Seven particles with a power-law potential: the lowest level of each permutation symmetry

Seven particles of equal mass move in the three-dimensional continuum at zero total momentum, with H = Σpᵢ²/2m + Σv(rᵢⱼ) over 21 pairs and v(r) = r^(5/2). Units are ħ = m = 1. Functions of their positions are sorted by Young diagrams, from the symmetric [7] to the antisymmetric [1,1,1,1,1,1,1]. Bound the bottom E of the spectrum for each diagram. Which orderings follow?

Bounds and ranges are rounded outwards (lower ends down, upper ends up). Gaps come from the printed numbers.

Pairs. At zero total momentum H is the sum over pairs of ap² + v with a = 2/7 (Hall–Post), so an even pair is above that operator's lowest even level, and an odd pair above its lowest odd one. These are at least 1.616 and 2.811. On average, even pairs outnumber odd ones by the diagram's content, Σ(column − row).
Stars. H is also half the sum, over each choice of a central particle, of the others moving independently around it in ap² + v with a = 1/6 (Lévy-Leblond). They must fill its levels as if each column of the diagram were one kind of fermion. Let Fₙ be the sum of the lowest n states; labels such as 1p count the levels within a partial wave. A column of length n then contributes [(7 − n)Fₙ + nFₙ₋₁]/2. The lowest states are at or above 1.198 (1s), 2.083 (1p ×3) and 3.008 (1d ×5).
diagram | content | even, odd pairs | pairs: E ≥
[7] | 21 | 21, 0 | 33.93
[6,1] | 14 | 17.5, 3.5 | 38.11
[5,2] | 9 | 15, 6 | 41.10
[5,1,1] | 7 | 14, 7 | 42.30
[4,3] | 6 | 13.5, 7.5 | 42.89
[4,2,1] | 3 | 12, 9 | 44.69
[4,1,1,1] | 0 | 10.5, 10.5 | 46.48
[3,3,1] | 1 | 11, 10 | 45.88
[3,2,2] | −1 | 10, 11 | 47.08
[3,2,1,1] | −3 | 9, 12 | 48.27
[3,1,1,1,1] | −7 | 7, 14 | 50.66
[2,2,2,1] | −6 | 7.5, 13.5 | 50.06
[2,2,1,1,1] | −9 | 6, 15 | 51.86
[2,1,1,1,1,1] | −14 | 3.5, 17.5 | 54.84
[1,1,1,1,1,1,1] | −21 | 0, 21 | 59.03
Stars beat pairs for none of these; for [1,1,1,1,1,1,1] they give 3.5 F₆ ≥ 47.12.

Upper bounds come from one determinant for each column, a product that has exactly that symmetry because the columns fill nested sets of oscillator orbitals, the lowest being exp(−r²/2s), filled in the order x, y, z, xx, xy, xz, yy, …. With Q quanta, their internal kinetic energy is (Q + 9)/2s, and their potential energy is a sum of Talmi integrals Iₖ, the means of v in the densities r²ᵏ exp(−r²/2s). As v is convex in r², any tangent α + λr² lies below it, and that solvable problem bounds E from the same side (envelope theory). The gap to the best lower bound is relative to the trial state's kinetic energy.
diagram | Q | ⟨V⟩ | s | E ≤ | envelope: E ≥ | gap
[7] | 0 | 21I₀ | 0.238 | 33.98 | 32.65 | 0.26%
[6,1] | 1 | (35/2)I₀ + (7/2)I₁ | 0.236 | 38.17 | 36.71 | 0.28%
[5,2] | 2 | (59/4)I₀ + (11/2)I₁ + (3/4)I₂ | 0.233 | 42.40 | 40.81 | 5.5%
[5,1,1] | 2 | 14I₀ + 7I₁ | 0.234 | 42.36 | 40.81 | 0.26%
[4,3] | 3 | (51/4)I₀ + 6I₁ + (9/4)I₂ | 0.231 | 46.67 | 44.95 | 6.6%
[4,2,1] | 3 | (23/2)I₀ + (17/2)I₁ + I₂ | 0.232 | 46.60 | 44.95 | 6.4%
[4,1,1,1] | 3 | (21/2)I₀ + (21/2)I₁ | 0.232 | 46.54 | 44.95 | 0.23%
[3,3,1] | 4 | (39/4)I₀ + (17/2)I₁ + (11/4)I₂ | 0.23 | 50.88 | 49.13 | 6.2%
[3,2,2] | 4 | 9I₀ + 10I₁ + 2I₂ | 0.23 | 50.84 | 49.13 | 6.1%
[3,2,1,1] | 4 | (33/4)I₀ + (23/2)I₁ + (5/4)I₂ | 0.23 | 50.80 | 49.13 | 5.9%
[3,1,1,1,1] | 5 | (27/4)I₀ + (109/8)I₁ − 2I₂ + (21/8)I₃ | 0.228 | 55.21 | 53.35 | 6.1%
[2,2,2,1] | 5 | 6I₀ + (25/2)I₁ + (5/2)I₂ | 0.229 | 55.05 | 53.35 | 5.6%
[2,2,1,1,1] | 6 | (81/16)I₀ + (231/16)I₁ − (33/16)I₂ + (57/16)I₃ | 0.227 | 59.53 | 57.60 | 5.8%
[2,1,1,1,1,1] | 7 | (25/8)I₀ + (67/4)I₁ − (35/8)I₂ + (11/2)I₃ | 0.225 | 63.87 | 61.88 | 5.6%
[1,1,1,1,1,1,1] | 9 | (157/8)I₁ − (31/4)I₂ + (73/8)I₃ | 0.223 | 72.59 | 70.54 | 5.1%

What follows. The bounds order 97 of the 105 pairs of diagrams, through chains of these steps: [7] is below [6,1]; [6,1] is below [5,2] and [5,1,1]; [5,2] and [5,1,1] are below [4,3], [4,2,1] and [4,1,1,1]; [4,3], [4,2,1] and [4,1,1,1] are below [3,3,1], [3,2,2] and [3,2,1,1]; [3,3,1], [3,2,2] and [3,2,1,1] are below [3,1,1,1,1] and [2,2,2,1]; [3,1,1,1,1] and [2,2,2,1] are below [2,2,1,1,1]; and more. Among them are [5,1,1] < [4,3], [4,1,1,1] < [3,3,1] and [4,1,1,1] < [3,2,2], where neither diagram comes from the other by moving boxes downwards. The step from [7] to [6,1] costs between 4.13 and 4.24.